Quantum free energy of a crystal with the Heusler structure at T = 1/10

An infinite crystal has lattice vectors (0, 2, 2), (2, 0, 2) and (2, 2, 0), with A of mass 4 at (0, 0, 0), B of mass 1 at (1, 1, 1), (3, 3, 3) and C of mass 6 at (2, 2, 2). Each pair along a unit vector n has energy ½κ(n·(u − u′))² in its displacements, with κ = 4 at distance √3 and κ = 1 at distance 2. With ħ and Boltzmann's constant 1, bound W, the excess of the quantum over the classical free energy per mode.

Bounds are rounded outwards (lower ones down, upper ones up), and the gaps between them come from the printed numbers.

W is the mean of g = T ln(sinh y/y), y = 5√x, over the eigenvalues x = ω² of D, the matrix of force constants with each row divided by the mass of its site. As a sum of T ln(1 + x/ν²) over Matsubara frequencies ν, g(x) has derivatives of alternating sign. Since (a − b)² ≤ 2a² + 2b² for each spring, x is at most twice the highest ω² of one atom with the rest clamped, so x ≤ 76/3.

Site A has eight springs of 4 to mass 1 and six springs of 1 to mass 6, so its own block of D has eigenvalues 19/6, 19/6, 19/6 and it adds to tr D² 3×(19/6)² + 8×4 + 6×1/24 = 187/3.
Each of the two sites B has four springs of 4 to mass 6, four springs of 4 to mass 4 and six springs of 1 to mass 1, so its own block of D has eigenvalues 38/3, 38/3, 38/3 and it adds to tr D² 3×(38/3)² + 4×8/3 + 4×4 + 6×1 = 514.
Site C has eight springs of 4 to mass 1 and six springs of 1 to mass 4, so its own block of D has eigenvalues 19/9, 19/9, 19/9 and it adds to tr D² 3×(19/9)² + 8×8/3 + 6×1/24 = 3775/108.

For k = 0, 1, …, the moments mₖ = ⟨xᵏ⟩ begin 1, 551/72, 121531/1296, 1859801/1458, then about 17841.9, 253203. The means of (76/3 − x)xᵏ begin 1273/72, 129725/1296, 3207665/2916, then about 14472.9, 198790. These means, and the rules and series below, use the unrounded moments.

A Gauss, Radau or Lobatto rule replaces the spectrum by a few weighted nodes with the same moments up to order K, fixing none, one or both ends of x's range as nodes. The others are the roots of a polynomial that is orthogonal under the weight which vanishes at those ends. The rule integrates a Hermite interpolant of g, whose remainder has one sign, so rules with a node at 0 give lower bounds and the others upper bounds.
K = 1: Lobatto gives (67/96) g(0) + (29/96) g(76/3), so W ≥ 0.641.
   Gauss gives g(551/72), so W ≤ 1.052.
K = 2: Radau gives 0.37547 g(0) + 0.62453 g(12.254), so W ≥ 0.871.
   Radau gives 0.8988 g(5.661) + 0.10123 g(76/3) ≈ 0.7844 + 0.2151, so W ≤ 1.000.
K = 3: Lobatto gives 0.3384 g(0) + 0.6350 g(10.99) + 0.02662 g(76/3) ≈ 0 + 0.8302 + 0.0566, so W ≥ 0.886.
   Gauss, from the roots of x² − 15.847x + 27.499, gives 0.5228 g(1.984) + 0.4772 g(13.86) ≈ 0.230 + 0.716, so W ≤ 0.946.
K = 4: Radau, from the roots of x² − 17.48x + 47.50, gives 0.1581 g(0) + 0.3935 g(3.365) + 0.4484 g(14.11) ≈ 0 + 0.246 + 0.680, so W ≥ 0.926.
   Radau, from the roots of x² − 15.46x + 25.31, gives 0.5094 g(1.861) + 0.4878 g(13.60) + 0.002799 g(76/3) ≈ 0.2143 + 0.7235 + 0.0059, so W ≤ 0.944.

Gaps are relative to the last row's midpoint, W ≈ 0.940, and some odd K are skipped.
K | W ≥ | W ≤ | gap/W
5 | 0.931 | 0.942 | 1.2%
6 | 0.9383 | 0.9416 | 0.35%
7 | 0.9386 | 0.9406 | 0.21%
8 | 0.9392 | 0.9405 | 0.14%
10 | 0.94000 | 0.94028 | 0.030%
12 | 0.94007 | 0.94021 | 0.015%
These rules and 12 exact moments took 3 s. The Wigner–Kirkwood series begins with about 3.189 − 32.56 + 703.0 − 18438 ≈ −17764, with growing terms. At K = 8, knowing only x ≤ 152/3 gives W ≤ 0.9406, and having no ceiling W ≤ 0.9406, which multiply the gap by 1.1 and 1.1.

Doubling the mass of every C changes the moments to 1, 133/18, 118117/1296, 14344061/11664, 28549574923/1679616, …, and K = 12 then gives 0.90044 ≤ W′ ≤ 0.90061. The reduced isotopic partition-function ratio r per C has ln r = 12(W − W′)/T, so 4.735 ≤ ln r ≤ 4.773, where Bigeleisen and Mayer's first-order formula gives 13.2.